From density inequalities to an energy bound: Np⁴⁺

The neptunium ion Np⁴⁺ has 89 electrons and a fixed nucleus, with H = Σᵢ(−½∇ᵢ² − 93/rᵢ) + W (continuum, nonrelativistic, atomic units), where W sums 1/rᵢⱼ over 3916 pairs. A state with density ρ has kinetic energy T ≥ K∫ρ^(5/3) with K = 2.235 (Lieb–Thirring, with Frank, Hundertmark, Jex and Nam's constant), and ⟨W⟩ ≥ D(ρ) − C∫ρ^(4/3) with C = 1.68 (Lieb–Oxford), where D is the Hartree energy. Use them to bound Np⁴⁺'s lowest energy E.

Bounds are rounded outwards (lower ones down, upper ones up). Gaps and percentages come from the printed numbers.

The Hartree–Fock determinant [Rn] 5f³ ⁴I° gives E ≤ −26328. It has T = 26329 against K∫ρ^(5/3) = 19596, and a repulsion 438 below its Hartree energy against the allowance C∫ρ^(4/3) = 959 (ρ spherically averaged). So Lieb–Thirring gives away 6733, or 26% of T, and Lieb–Oxford 521.

Without W, Lieb–Thirring gives E ≥ −1.471 × 93² × 89^(1/3) ≥ −56804, where the exact shells give −93²(2/2 + 8/8 + 18/18 + 32/32 + 29/50) ≥ −39613. To keep W, use D(ρ) ≥ ∫Vρ − D(σ), which drops D(ρ − σ) ≥ 0. Here σ is a sum of Gaussians of charges q and radii a, with the potential V = Σq erf(r/a)/r. Then E ≥ 89μ − D(σ) + ∫min[Kρ^(5/3) − Cρ^(4/3) − (93/r − V + μ)ρ], minimized over ρ at each point. With (q, a) = (2.3, 0.01), (13.4, 0.051), (34.1, 0.17), (37.7, 0.52) and μ = −3.6, E ≥ −39965. That is still 352 below the bare shells.

Instead, apply Lieb–Thirring only to a share ε of T, just to tame the concave term, and keep the rest exact. As f(ρ) = εKρ^(5/3) − Cρ^(4/3) ≥ −C²ρ/(4εK), that costs about εT + 89C²/(4εK) = 26329ε + 28.1/ε, which suggests ε ≈ 0.033. The full bound is best at ε = 0.032, which leaves 89 electrons in h = −0.484∇² − 93/r + V − C²/(0.128K), a shift of about 9.87. Then (q, a) = (1.2, 0.0092), (5.3, 0.036), (15.7, 0.1), (37.2, 0.28), (28.4, 0.9) gives D(σ) ≤ 10210.59 (the unrounded sum of self-energies near 62.4, 311, 983, 1972, 358 and cross terms near 193, 212, 180, 42.7, 883, 788, 189, 2217, 556, 1265) and, per electron, the lower bounds 1s² −3877.78, 2s² −677.71, 2p⁶ −655.01, 3s² −177.73, 3p⁶ −166.85, 3d¹⁰ −146.67, 4s² −52.36, 4p⁶ −47.42, 4d¹⁰ −38.28, 4f¹⁴ −25.67, 5s² −19.96, 5p⁶ −18.06, 5d¹⁰ −14.76, 6s² −12.26, 6p⁶ −11.80, 5f³ −11.18, so E ≥ −17420.46 − 10210.59 ≥ −27632.

A better line under f is a tangent to its convex envelope g, taken at the local value of σ: f(ρ) ≥ g(σ) + g′(σ)(ρ − σ). For ε = 0.047, g = f above ρ = (C/(2εK))³ = 511, where the determinant has about 23 electrons. Now h = −0.4765∇² − 93/r + V + g′(σ), with (q, a) = (0.16, 0.0048), (1.2, 0.011), (5.2, 0.038), (15.6, 0.1), (37.5, 0.28), (28, 0.89). The tables give its terms at a few radii (adding V's parts as rounded), and then its filled levels beside the unscreened ones.

r | σ | V | g′(σ)
0.01 | 93200 | 16 + 96 + 151 + 175 + 151 + 35 = 624 | 258
0.03 | 12100 | 5 + 40 + 128 + 171 + 151 + 35 = 530 | 40.8
0.1 | 1320 | 2 + 12 + 52 + 131 + 145 + 35 = 377 | −3.50
0.3 | 104 | 0.5 + 4.0 + 17.3 + 52.0 + 108.8 + 34.2 = 216.8 | −6.72
1 | 2.02 | 0.2 + 1.2 + 5.2 + 15.6 + 37.5 + 24.9 = 84.6 | −6.72
3 | under 0.001 | 0.05 + 0.40 + 1.73 + 5.20 + 12.50 + 9.33 = 29.21 | −6.72

subshell | electrons | −93²/(1.906n²) | determinant's orbital energy | level ≥
1s | 2 | −4538 | −3803 | −3730.14
2s | 2 | −1134 | −669 | −659.23
2p | 6 | −1134 | −646 | −639.78
3s | 2 | −504 | −173 | −173.07
3p | 6 | −504 | −162 | −163.35
3d | 10 | −504 | −142 | −144.90
4s | 2 | −284 | −46.5 | −48.97
4p | 6 | −284 | −41.4 | −44.36
4d | 10 | −284 | −32.0 | −35.63
4f | 14 | −284 | −18.8 | −23.41
5s | 2 | −182 | −11.9 | −16.82
5p | 6 | −182 | −9.80 | −15.00
5d | 10 | −182 | −6.08 | −11.78
6s | 2 | −126 | −3.02 | −9.20
6p | 6 | −126 | −2.31 | −8.74
5f | 3 | −182 | −2.15 | −8.19

With D(σ) ≤ 10235.59 (the unrounded sum of self-energies near 2.13, 52.2, 284, 971, 2004, 351 and cross terms near 18.1, 24.5, 28.1, 24.2, 5.68, 178, 210, 181, 42.6, 856, 779, 184, 2220, 550, 1270) and ∫[σg′(σ) − g(σ)] ≤ 357.08, E ≥ −16777.65 − 10235.59 − 357.08 ≥ −27371. Other shares, with σ refitted, give:

ε | constant shift: E ≥ | tangent: E ≥ | gain
0.01 | −28968 | −28962 | 6
0.02 | −27830 | −27768 | 62
0.09 | −28770 | −27548 | 1222
0.2 | −32512 | −28338 | 4174

Evaluating each step in the determinant splits the gap (uncertified):

step | constant, ε = 0.032 | tangent, ε = 0.047
Lieb–Oxford | 521 | 521
Lieb–Thirring on εT | 215 | 316
replacing f by a line | 546 | 190
D(ρ − σ) | 3 | 2
the rest (orbital relaxation, mesh and rounding) | 19 | 14

The pointwise, constant and tangent bounds miss the determinant by 52%, 5.0% and 4.0% of its energy. In the last, Lieb–Oxford causes 50% of the gap. The bound −27371 closes 92% of the bare shells' gap. Onsager's smearing, which needs no share of T, gives the best bound, E ≥ −26754. The pointwise, constant and tangent bounds took 0.4, 1 and 7 seconds, but the constant one started from the σ of Onsager's bound, which took 7.